A relativistic kinetic energy with a linear-plus-cubic potential in three dimensions

(a) A particle in three dimensions has H = √(p² + M²) + V with M = 0 and V = r³/4 + 4r (ħ = c = 1). Enclose its lowest energy E₀ with angular momentum ℓ = 1.
(b) As in (a), with V = r³/2 + 4r.
(c) As in (a), with V = 9r³ + 4r.

Bounds are rounded outwards (lower ones down, upper ones up), and Kato's constant is rounded down. Gaps and percentages come from the rounded numbers as printed.

(a) Writing ψ = rYf(r), with Y a spherical harmonic, makes f a radial function in 5 dimensions, on which |p| acts as it does there. As e^(−t|p|) preserves positivity, Barta's |p| ≥ (|p|φ)/φ holds for φ > 0. On the Poisson kernel b(b² + r²)^(−3), and on its integral over b, |p| acts as −∂/∂b.

Kato's inequality has the constant π/2 > 25/16 here, so |p| ≥ (25/16)/r. With U = V + (25/16)/r,
  r(U − 5) = r⁴/4 + 4r² − 5r + 25/16 = 4(r − 5/8)² + r⁴/4 ≥ 0
so E₀ ≥ 5.

φ = (49/100 + r²)^(−2) gives |p| ≥ (14/5)/(49/100 + r²). With U = V + (14/5)/(49/100 + r²),
  (100r² + 49)(U − 40/7) = 25r⁵ + 1649r³/4 − 4000r²/7 + 196r = r(r − 2/3)²(25r² + 100r/3 + 441) + 55r³/12 + 332r²/189 ≥ 0
so E₀ ≥ 40/7 > 5.714.

φ = (25/36 + r²)^(−3) gives |p| ≥ (25/6 − 6r²/5)/(25/36 + r²). With U = V + (25/6 − 6r²/5)/(25/36 + r²),
  (36r² + 25)(U − 88/15) = 9r⁵ + 601r³/4 − 1272r²/5 + 100r + 10/3 = r(r − 4/5)²(9r² + 72r/5 + 16753/100) + (554/125)(r − 5/6)² + 314r/1875 + 23/90 ≥ 0
so E₀ ≥ 88/15 > 5.866.

Upper bound. The state f = e^(−a²r²/2) has ⟨H⟩ = 8a/(3√π) + 2/(√π·a³) + 32/(3√π·a). That is least near a = 2.12, and a = 2 gives E₀ ≤ 16/(3√π) + 1/(4√π) + 16/(3√π) = 131/(12√π) < 6.160.

So 5.866 ≤ E₀ ≤ 6.160, a gap of 4.8% of the height above M + min V (6.11). Numerically (uncertified) E₀ ≈ 6.1127. On the same scale the lower bounds 5.000, 5.714 and 5.866 miss it by 18%, 6.5% and 4.0%, and the upper by 0.77%.

(b) Kato's inequality has the constant π/2 > 25/16 here, so |p| ≥ (25/16)/r. With U = V + (25/16)/r,
  r(U − 5) = r⁴/2 + 4r² − 5r + 25/16 = 4(r − 5/8)² + r⁴/2 ≥ 0
so E₀ ≥ 5.

φ = (4/9 + r²)^(−2) gives |p| ≥ (8/3)/(4/9 + r²). With U = V + (8/3)/(4/9 + r²),
  (9r² + 4)(U − 52/9) = 9r⁵/2 + 38r³ − 52r² + 16r + 8/9 = (r − 2/3)²(9r³/2 + 9r²/2 + 42r + 2) + 3r⁴/2 ≥ 0
so E₀ ≥ 52/9 > 5.77.

φ = (169/256 + r²)^(−3) gives |p| ≥ (65/16 − 16r²/13)/(169/256 + r²). With U = V + (65/16 − 16r²/13)/(169/256 + r²),
  (256r² + 169)(U − 119/20) = 128r⁵ + 2217r³/2 − 119488r²/65 + 676r + 689/20 = r(r − 3/4)²(128r² + 192r + 2649/2) + (10523/260)(r − 7/8)² + 3737r/2080 + 57621/16640 ≥ 0
so E₀ ≥ 119/20 = 5.95.

Upper bound. The state f = e^(−a²r²/2) has ⟨H⟩ = 8a/(3√π) + 4/(√π·a³) + 32/(3√π·a). That is least near a = 2.22, and a = 2 gives E₀ ≤ 16/(3√π) + 1/(2√π) + 16/(3√π) = 67/(6√π) < 6.31.

So 5.95 ≤ E₀ ≤ 6.31, a gap of 5.8% of the height above M + min V (6.23). Numerically (uncertified) E₀ ≈ 6.229. On the same scale the lower bounds 5.00, 5.77 and 5.95 miss it by 20%, 7.4% and 4.5%, and the upper by 1.3%.

(c) Kato's inequality has the constant π/2 > 25/16 here, so |p| ≥ (25/16)/r. With U = V + (25/16)/r,
  r(U − 303/50) = 9r⁴ + 4r² − 303r/50 + 25/16 = 9(r² − 1/6)² + 7(r − 303/700)² + 33/35000 ≥ 0
so E₀ ≥ 303/50 = 6.06.

φ = (81/400 + r²)^(−2) gives |p| ≥ (9/5)/(81/400 + r²). With U = V + (9/5)/(81/400 + r²),
  (400r² + 81)(U − 7) = 3600r⁵ + 2329r³ − 2800r² + 324r + 153 = r(r − 9/20)²(3600r² + 3240r + 4516) + (6083/10)(r − 1/2)² + 1781r/100 + 37/40 ≥ 0
so E₀ ≥ 7.

φ = (4/9 + r²)^(−3) gives |p| ≥ (10/3 − 3r²/2)/(4/9 + r²). With U = V + (10/3 − 3r²/2)/(4/9 + r²),
  (9r² + 4)(U − 29/4) = 81r⁵ + 72r³ − 315r²/4 + 16r + 1 = (r − 5/12)²(81r³ + 135r²/2 + 1827r/16 + 75/16) + 21r/256 + 143/768 ≥ 0
so E₀ ≥ 29/4 = 7.25.

Upper bound. The state f = e^(−a²r²/2) has ⟨H⟩ = 8a/(3√π) + 72/(√π·a³) + 32/(3√π·a). That is least near a = 3.35, and a = 7/2 gives E₀ ≤ 28/(3√π) + 576/(343√π) + 64/(21√π) = 14468/(1029√π) < 7.94.

So 7.25 ≤ E₀ ≤ 7.94, a gap of 8.7% of the height above M + min V (7.91). Numerically (uncertified) E₀ ≈ 7.910. On the same scale the lower bounds 6.06, 7.00 and 7.25 miss it by 23%, 12% and 8.3%, and the upper by 0.38%.